A donor with three different masses

The masses along x, y and z are 1, 5/3 and 10. In effective atomic units H = ½p_x² + 0.3p_y² + 0.05p_z² − 1/r. Enclose E, the second level with even parity under x → −x, odd parity under y → −y and even parity under z → −z, in the 3D continuum.

Bounds are rounded outwards (lower ones down, upper ones up). Gaps and percentages come from the printed numbers.

Lowering every inverse mass to 0.1 leaves a Coulomb level with n = 3, so E ≥ −1/(2·0.1·3²) ≥ −0.5556.

To prove E ≥ ε, show that H − ε has at most one negative eigenvalue. For a share t of the kinetic energy, write H − ε = [t(p² + λ²)/2 − 1/r] + W. The bracket is diagonal in the Sturmians, which are Coulomb functions with the common exponent λ and ⟨1/r⟩ = 1. Its entries are tλn − 1, with n = radial nodes + ℓ + 1, so only the first few are negative. W is a sum of squares ‖Xψ‖². Projecting each Xψ on a few Sturmians can only lower it, and leaves a finite matrix (Bazley–Fox).

Take t = 0.1, λ = 2 and ε = −0.2001, so that W = 0.45p_x² + 0.25p_y² + 0.0001. Drop the last term, which is positive. Let c₁ to c₈ be ψ's coefficients on (nℓ, abs(m)) = (2p, 1), (3p, 1), (4p, 1), (4f, 3), (4f, 1), (5p, 1), (5f, 3), (5f, 1). The bracket is nonnegative on all others, and on these it gives
  −0.6c₁² − 0.4c₂² − 0.2c₃² − 0.2c₄² − 0.2c₅².
Projected on n ≤ 4, the term in p_x² adds
  0.3429(c₁ + (3/8)c₂ − (√10/10)c₃ − (3/2)c₄ + (√15/10)c₅ − (3√5/40)c₆ − (3√2/8)c₇ + (√30/40)c₈)²
  + 0.3375(c₂ − (√5/5)c₆ − √2 c₇ + (√30/15)c₈)².
The term in p_y² adds
  0.5873(c₁ + (33/74)c₂ − (8√10/185)c₃ + (18/37)c₄ + 0.3768c₅ − (6√5/185)c₆ + (9√2/74)c₇ + (9√30/370)c₈)²
  + 0.6689(c₂ + (7√10/55)c₃ − (1/33)c₄ − (√15/165)c₅ − (4√5/55)c₆ + (3√2/11)c₇ + (3√30/55)c₈)²
  + 0.5727(c₃ − (√10/42)c₄ − (√6/42)c₅ + (√2/2)c₆ − (2√5/21)c₇ − (2√3/21)c₈)²
  + 0.2857(c₄ + (√2/4)c₇)²
  + 0.2857(c₅ + (√2/4)c₈)²
  + 0.2500(c₆)²
  + 0.2500(c₇)²
  + 0.2500(c₈)².
The sum has the diagonal 0.330, 0.771, 0.526, 1.00, 0.223, 0.634, 1.20, 0.423. Eliminating c₈ down to c₁ gives the pivots 0.423, 1.18, 0.563, 0.170, 0.815, 0.224, −0.084, 0.242. With only one negative pivot, E ≥ −0.2001.

Now every square is projected on n ≤ N + 1 and ℓ ≤ max ℓ + 1. The upper bound is Rayleigh–Ritz's on n ≤ N, with its own λ, and both are checked in interval arithmetic.
N | max ℓ | functions | λ | t | lower | upper | gap/binding | seconds, given λ
3 | 2 | 2 | 2 | 0.099 | −0.199 | −0.095 | 0.83 | 0.02
4 | 3 | 5 | 1.8 | 0.099 | −0.162 | −0.103 | 0.47 | 0.03
6 | 5 | 14 | 1.5 | 0.099 | −0.137 | −0.1177 | 0.15 | 0.02
8 | 7 | 30 | 1.5 | 0.099 | −0.1269 | −0.1227 | 0.034 | 0.03
11 | 10 | 70 | 1.5 | 0.099 | −0.12500 | −0.12428 | 0.0058 | 0.04
15 | 11 | 154 | 1.5 | 0.099 | −0.124733 | −0.124596 | 0.0011 | 0.07
21 | 13 | 336 | 1.5 | 0.099 | −0.124682 | −0.124655 | 2.2e-4 | 0.2
29 | 16 | 672 | 1.5 | 0.099 | −0.1246727 | −0.1246676 | 4.1e-5 | 0.9
The binding energy obeys 0.1246676 ≤ −E ≤ 0.1246727, and relative gaps use its lower end. The earlier lower bounds fall short of the best upper one by 346% (heaviest mass) and 61% (the worked projection).

At N = 15 and ε = −0.124733, W = 0.4505p_x² + 0.2505p_y² + 0.0005p_z² + 0.013358. Without the term in p_x², the bound is −0.188; without p_y², the bound is −0.34; without p_z², the bound is −0.12506.

Keeping only the lowest angular momenta, at N = 15 and the same λ, with t searched afresh:
max ℓ | its weight in ψ at N = 29 (uncertified) | lower | upper
1 | 0.6935 | none found | −0.095
3 | 0.2023 | −0.167 | −0.111
5 | 0.0788 | −0.1323 | −0.1201
7 | 0.0201 | −0.1261 | −0.1233
9 | 0.0043 | −0.12494 | −0.12435

The best Ritz function's moments (uncertified) are ⟨1/r⟩ ≈ 0.249, ⟨x²⟩ ≈ 7.56, ⟨y²⟩ ≈ 17.1, ⟨z²⟩ ≈ 6.36, ⟨p_x²⟩ ≈ 0.0524, ⟨p_y²⟩ ≈ 0.222 and ⟨p_z²⟩ ≈ 0.640.

Other levels, bounded the same way:
sector | level | lower | upper | level − E ≥ | ≤
even in x, even in y, even in z | 1 | −1.12129 | −1.12107 | −0.99663 | −0.99639
even in x, even in y, odd in z | 1 | −0.45667 | −0.45663 | −0.33201 | −0.33195
even in x, odd in y, odd in z | 1 | −0.15564 | −0.15562 | −0.03098 | −0.03094
even in x, odd in y, even in z | 1 | −0.24325 | −0.24323 | −0.11859 | −0.11855

Varying the mass along z:
mass along z | binding at least | at most
3 | 0.09385 | 0.09386
7 | 0.11388 | 0.11389
10 | 0.12466 | 0.12468
14 | 0.13580 | 0.13595